Casimir bounds for Fe₆Mn as a ring of 7

Sites 1…6 are Fe³⁺ (s = 5/2); site 7 is Mn²⁺ (s = 5/2). H = Σ J Sᵢ·Sⱼ over 7 bonds (model values, cm⁻¹):
J = 20 on 1–2, 2–3, 3–4, 4–5, 5–6
J = 10 on 1–7, 6–7
Bound E₀, the lowest of its 279,936 energies, by splitting H into solvable pieces.

Bounds are rounded outwards (lower ones down, upper ones up). Gaps, the slack and its shares come from the printed numbers.

If H is a sum of pieces, E₀ is at least the sum of their lowest eigenvalues. S(A) sums the spins on the sites A, so S(A)² = Σ s(s+1) + 2Σ Sᵢ·Sⱼ. Two such spins of sizes a and b, coupled to c (written a ⊗ b → c), have S(A)·S(B) = [c(c+1) − a(a+1) − b(b+1)]/2. Images are under (1 6)(2 5)(3 4).

Minimizing each bond, E₀ ≥ −5×20×(5/2)×(5/2 + 1) − 2×10×(5/2)×(5/2 + 1) = −1050. That would need S₁·S(2,7) = −2×8.75 = −17.5, below its minimum −15.

A star is a site with some of its neighbours. A linear program shares the couplings among stars:
  10 S₁·S(2,7) ≥ −10×(5/2)×(5 + 1) = −150; likewise S₆·S(5,7)
  10 S₂·S(1,3) ≥ −10×(5/2)×(5 + 1) = −150; likewise S₅·S(4,6)
  10 S₃·S(2,4) ≥ −10×(5/2)×(5 + 1) = −150; likewise S₄·S(3,5)
Pairs in several pieces get their full J: 2×10 = 20 on 1–2, 2–3, 3–4 (and pairs equivalent by symmetry). So E₀ ≥ −2×150 − 2×150 − 2×150 = −900.

S(A)², S(B)² and S(A)·S(B) commute, so mixed pieces are solvable too, bonded or not:
  −4.15 S₁·S(3,4,5,6) + 2.55 S(3,4,5,6)² is least at 5/2 ⊗ 2 → 9/2: −4.15×5 + 2.55×6 = −5.45 [2 images]
  4 S(1,6)·S(2,5,7) + 3.25 S(1,6)² + 1.15 S(2,5,7)² is least at 5 ⊗ 15/2 → 5/2: 4×(−42.5) + 3.25×30 + 1.15×63.75 = 0.8125
  −1.15 S₂·S(4,5,6,7) + 0.475 S(4,5,6,7)² is least at 5/2 ⊗ 3 → 11/2: −1.15×7.5 + 0.475×12 = −2.925 [2 images]
  −0.95 S₃·S(1,5,6,7) + 0.45 S(1,5,6,7)² is least at 5/2 ⊗ 2 → 9/2: −0.95×5 + 0.45×6 = −2.05 [2 images]
  9.05 S₂·S(1,3) + 2.25 S(1,3)² is least at 5/2 ⊗ 5 → 5/2: 9.05×(−15) + 2.25×30 = −68.25 [2 images]
  −3 S₂·S(6,7) + 1.625 S(6,7)² is least at 5/2 ⊗ 2 → 9/2: −3×5 + 1.625×6 = −5.25 [2 images]
  −5.45 S₃·S(1,5) + 1.7 S(1,5)² is least at 5/2 ⊗ 4 → 13/2: −5.45×10 + 1.7×20 = −20.5 [2 images]
  4.9 S₃·S(2,4) + 1.225 S(2,4)² is least at 5/2 ⊗ 5 → 5/2: 4.9×(−15) + 1.225×30 = −36.75 [2 images]
Pairs in several pieces get their full J: 9.05 + 5.1 + 4 + 0.95 + 0.9 = 20 on 1–2; 5.1 + 4.5 + 0.95 − 0.95 − 4.15 − 5.45 = 0 on 1–3; 5.1 − 0.95 − 4.15 = 0 on 1–4; 4 + 3.4 + 0.9 − 1.15 − 3 − 4.15 = 0 on 1–5; 6.5 + 2×0.9 − 2×4.15 = 0 on 1–6; 4 + 3.25 + 0.95 + 2×0.9 = 10 on 1–7; 9.05 + 5.1 + 4.9 + 0.95 = 20 on 2–3; 5.1 + 2.45 − 0.95 − 1.15 − 5.45 = 0 on 2–4; 2.3 − 2×1.15 = 0 on 2–5; 2.3 + 0.95 + 0.9 − 1.15 − 3 = 0 on 2–7; 2×5.1 + 2×4.9 = 20 on 3–4; 0.95 − 0.95 = 0 on 3–7 (and pairs equivalent by symmetry). Subtract the squares' s(s+1) terms, 64.95×8.75 = 568.3125. So E₀ ≥ −2×5.45 + 0.8125 − 2×2.925 − 2×2.05 − 2×68.25 − 2×5.25 − 2×20.5 − 2×36.75 − 568.3125 = −849.85.

Any state's mean energy bounds E₀ from above. A collinear state with 2, 4, 6 down frustrates 1–7 and gives −5×125 − 62.5 + 62.5 = −625. In a coupled state Sᵢ acts as gᵢS(A) (projection theorem), with g = 1 at first. Joining A to B adds the energy K times the product S(A)·S(B), where K = Σ J gᵢgⱼ over the bonds between them:
  Align S(1,3) to 5: g = 1/2.
  Align S(4,6) to 5: g = 1/2.
  S(4,6) with S₅, 5 ⊗ 5/2 → 5/2: product (8.75 − 30 − 8.75)/2 = −15, K = 2×20×(1/2) = 20, energy −300; g scales by (30 − 15)/8.75 = 12/7 and −5/7.
  S(1,3) with S₂, 5 ⊗ 5/2 → 5/2: product (8.75 − 30 − 8.75)/2 = −15, K = 2×20×(1/2) = 20, energy −300; g scales by (30 − 15)/8.75 = 12/7 and −5/7.
  S(1,2,3) with S(4,5,6), 5/2 ⊗ 5/2 → 2: product (6 − 8.75 − 8.75)/2 = −5.75, K = 20×(6/7)×(6/7) = 720/49, energy −4140/49; g scales by 1/2 and 1/2.
  S(1…6) with S₇, 2 ⊗ 5/2 → 1/2: product (0.75 − 6 − 8.75)/2 = −7, K = 2×10×(3/7) = 60/7, energy −60.
So E₀ ≤ −2×300 − 4140/49 − 60 = −36480/49, with S = 1/2.

method | certified E₀ | relative gap to −816.84
7 bonds | ≥ −1050.00 | 29%
+ 7 stars | ≥ −900.00 | 10%
15 pieces as above | ≥ −849.85 | 4.0%
best mixed pieces found (0.3 s) | ≥ −849.30 | 4.0%
SDP, ⟨O†O⟩ ≥ 0 for O linear in the spins (12 moments, <0.1 s) | ≥ −956.39 | 17%
SDP, O quadratic (135 moments, 0.2 s) | ≥ −821.94 | 0.62%
collinear | ≤ −625.00 | 23%
coupled | ≤ −744.48 | 8.9%
matrix-product state (54 multiplets kept, S = 1/2, 1 s) | ≤ −816.84 | 0

Uncertified ⟨Sᵢ·Sⱼ⟩, averaged over images, in the matrix-product state (coupled state in brackets): −7.28 (−7.50) on 1–2, −5.72 (−3.00) on 1–7, −6.72 (−7.50) on 2–3, −7.12 (−4.22) on 3–4. The last split's slack, −816.84 + 849.85 = 33.01, divides among its pieces by how far their means in that state (from unrounded correlations) exceed their minima:
piece | mean | minimum | share with images
−5.45 S₃·S(1,5) + 1.7 S(1,5)² | −16.56 | −20.5 | 24%
−4.15 S₁·S(3,4,5,6) + 2.55 S(3,4,5,6)² | −2.0 | −5.45 | 21%
−3 S₂·S(6,7) + 1.625 S(6,7)² | −1.93 | −5.25 | 20%
4 S(1,6)·S(2,5,7) + 3.25 S(1,6)² + 1.15 S(2,5,7)² | 5.0 | 0.8125 | 13%
9.05 S₂·S(1,3) + 2.25 S(1,3)² | −66.9 | −68.25 | 8%
4.9 S₃·S(2,4) + 1.225 S(2,4)² | −35.55 | −36.75 | 7%
−0.95 S₃·S(1,5,6,7) + 0.45 S(1,5,6,7)² | −1.27 | −2.05 | 5%
−1.15 S₂·S(4,5,6,7) + 0.475 S(4,5,6,7)² | −2.52 | −2.925 | 2%